Lowest level of a polyomino of 17 squares with free and hard walls

· A · · ·
B C D E F
G H I J K
L M N O ·
· P Q · ·

In the union of these 17 unit squares, a particle has the energy ∫|∇ψ|² + ∮αψ², so that ∂ψ/∂n + αψ = 0 on the boundary. Here α = ∞ (hard, ψ = 0) along the left of BGL and the bottom of PQ; and α = 0 (free, or Neumann) on every other wall. Bound the lowest eigenvalue λ, in the continuum. Where is the coarse lower bound's slack?

Bounds are rounded outwards (lower ones down, upper ones up). Gaps come from the printed bounds.

Along a straight run of squares, the energy per unit probability is at least the lowest level of an interval with the same length and end coefficients.

direction | runs | length | α at the ends | level ≥
along x | A | 1 | 0, 0 | 0
along x | BCDEF, GHIJK | 5 | 0, ∞ | 0.0986
along x | LMNO | 4 | 0, ∞ | 0.1542
along x | PQ | 2 | 0, 0 | 0
along y | ACHMP | 5 | 0, ∞ | 0.0986
along y | BGL, EJO | 3 | 0, 0 | 0
along y | DINQ | 4 | 0, ∞ | 0.1542
along y | FK | 2 | 0, 0 | 0

No square's two runs are cheaper than A's, so slicing gives λ ≥ 0.0986.

From above, try a piecewise bilinear ψ with these corner values:

 · 11 10  ·  ·  ·
 0  8 11 16 19 20
 0  6 11 15 18 19
 0  5  9 13 16 19
 0  3  5  9 14  ·
 ·  0  0  0  ·  ·

Summed over A to Q, ∫|∇ψ|² = (28 + 304 + 106 + 124 + 60 + 12 + 184 + 136 + 120 + 78 + 34 + 106 + 112 + 192 + 154 + 106 + 334)/6 = 365 and ∫ψ² = (3610 + 592 + 2968 + 6382 + 10434 + 13002 + 364 + 2230 + 5244 + 8688 + 11680 + 196 + 1144 + 3012 + 6160 + 196 + 604)/36 = 12751/6. So λ ≤ 2190/12751 ≤ 0.1718.

Hersch's method gives each shared edge its own number p, and adds p∫ψ² over that edge to the energy on one side and −p∫ψ² on the other, which changes nothing in total. Each square then separates into intervals with these Robin coefficients at their ends (α at walls), and λ is at least the lowest square's level. The table gives each interval's two coefficients and its ground state, with rounded constants and coordinates measured within the square, and adds up the exact levels, each rounded down.

square | x ends: ground state | y ends: ground state | level ≥
A | (0, 0): 1 | (0.166, 0): cos(0.396(1−y)) | 0.1572
B | (∞, −1.009): sinh(0.164x) | (0.198, 0): cos(0.431(1−y)) | −0.0271 + 0.1855 = 0.1584
C | (1.009, −0.381): sin(0.448x + 0.42) | (0.148, −0.166): cosh(0.207y + 0.90) | 0.2009 − 0.0429 = 0.1580
D | (0.381, −0.249): sin(0.189x + 0.46) | (0.127, 0): cos(0.349(1−y)) | 0.0355 + 0.1218 = 0.1573
E | (0.249, −0.125): cos(0.299x − 0.70) | (0.069, 0): cos(0.260(1−y)) | 0.0891 + 0.0674 = 0.1565
F | (0.125, 0): cos(0.346(1−x)) | (0.038, 0): cos(0.194(1−y)) | 0.1199 + 0.0375 = 0.1574
G | (∞, −0.966): sin(0.318x) | (0.32, −0.198): cos(0.237y − 0.93) | 0.1013 + 0.0563 = 0.1576
H | (0.966, −0.471): sin(0.185x + 0.19) | (0.327, −0.148): cos(0.351y − 0.75) | 0.0343 + 0.1231 = 0.1574
I | (0.471, −0.262): sin(0.283x + 0.54) | (0.237, −0.127): cos(0.278y − 0.71) | 0.0799 + 0.0770 = 0.1569
J | (0.262, −0.209): sinh(0.0416x + 0.16) | (0.255, −0.069): cos(0.398y − 0.57) | −0.0018 + 0.1584 = 0.1566
K | (0.209, 0): cos(0.442(1−x)) | (0, −0.038): cosh(0.196y) | 0.1952 − 0.0385 = 0.1567
L | (∞, −0.822): sin(0.718x) | (0, −0.32): cosh(0.598y) | 0.5153 − 0.3573 = 0.1580
M | (0.822, −0.443): sin(0.115x + 0.14) | (0.73, −0.327): sin(0.380y + 0.48) | 0.0131 + 0.1446 = 0.1577
N | (0.443, −0.512): cosh(0.550x + 1.1) | (1.09, −0.237): sin(0.678y + 0.56) | −0.3027 + 0.4597 = 0.1570
O | (0.512, 0): cos(0.660(1−x)) | (0, −0.255): cosh(0.527y) | 0.4354 − 0.2783 = 0.1571
P | (0, −0.51): cosh(0.781x) | (∞, −0.73): sin(0.876y) | −0.6097 + 0.7676 = 0.1579
Q | (0.51, 0): cos(0.659(1−x)) | (∞, −1.09): sinh(0.524y) | 0.4339 − 0.2750 = 0.1589

Hence λ ≥ 0.1565, set by E. Subdividing tightens this. Each row below uses the optimal p on its grid for the lower bound, and Rayleigh–Ritz with piecewise biquadratic functions for the upper one. Graded parts grow as 1:3:5:… from both ends.

parts per side | numbers p | functions | lower | upper | gap/upper | time
1 | 24 | 77 | 0.1571 | 0.1639 | 4.1% | 10 ms
2 equal | 116 | 291 | 0.1603 | 0.1631 | 1.7% | 20 ms
4 graded | 504 | 1127 | 0.16192 | 0.16271 | 0.49% | 50 ms
8 graded | 2096 | 4431 | 0.16242 | 0.16264 | 0.14% | 0.2 s
16 graded | 8544 | 17567 | 0.162570 | 0.162624 | 0.033% | 1.2 s

With undivided squares, the best p makes all 17 levels equal, and their Lagrange multipliers act as probabilities. On the best trial state the 17 inequalities have a total slack of 0.162624 − 0.1571 ≈ 0.0055. The shares, uncertified, are:

square | multiplier | trial probability | slack
F | 17.3% | 17.5% | 0.2%
K | 16.4% | 16.4% | 5.6%
E | 13.6% | 13.6% | 0.4%
J | 11.5% | 11.6% | 3.2%
D | 8.4% | 8.2% | 1.2%
O | 8.0% | 7.9% | 20.6%
I | 6.6% | 6.6% | 1.0%
A | 4.9% | 4.6% | 24.5%
N | 3.6% | 3.7% | 13.8%
C | 3.7% | 3.7% | 15.6%
H | 2.6% | 2.7% | 0.4%
M | 1.4% | 1.4% | 1.6%
Q | 0.5% | 0.6% | 7.6%
B | 0.6% | 0.6% | 2.6%
G | 0.4% | 0.4% | 0.1%
P | 0.3% | 0.3% | 0.9%
L | 0.2% | 0.2% | 0.7%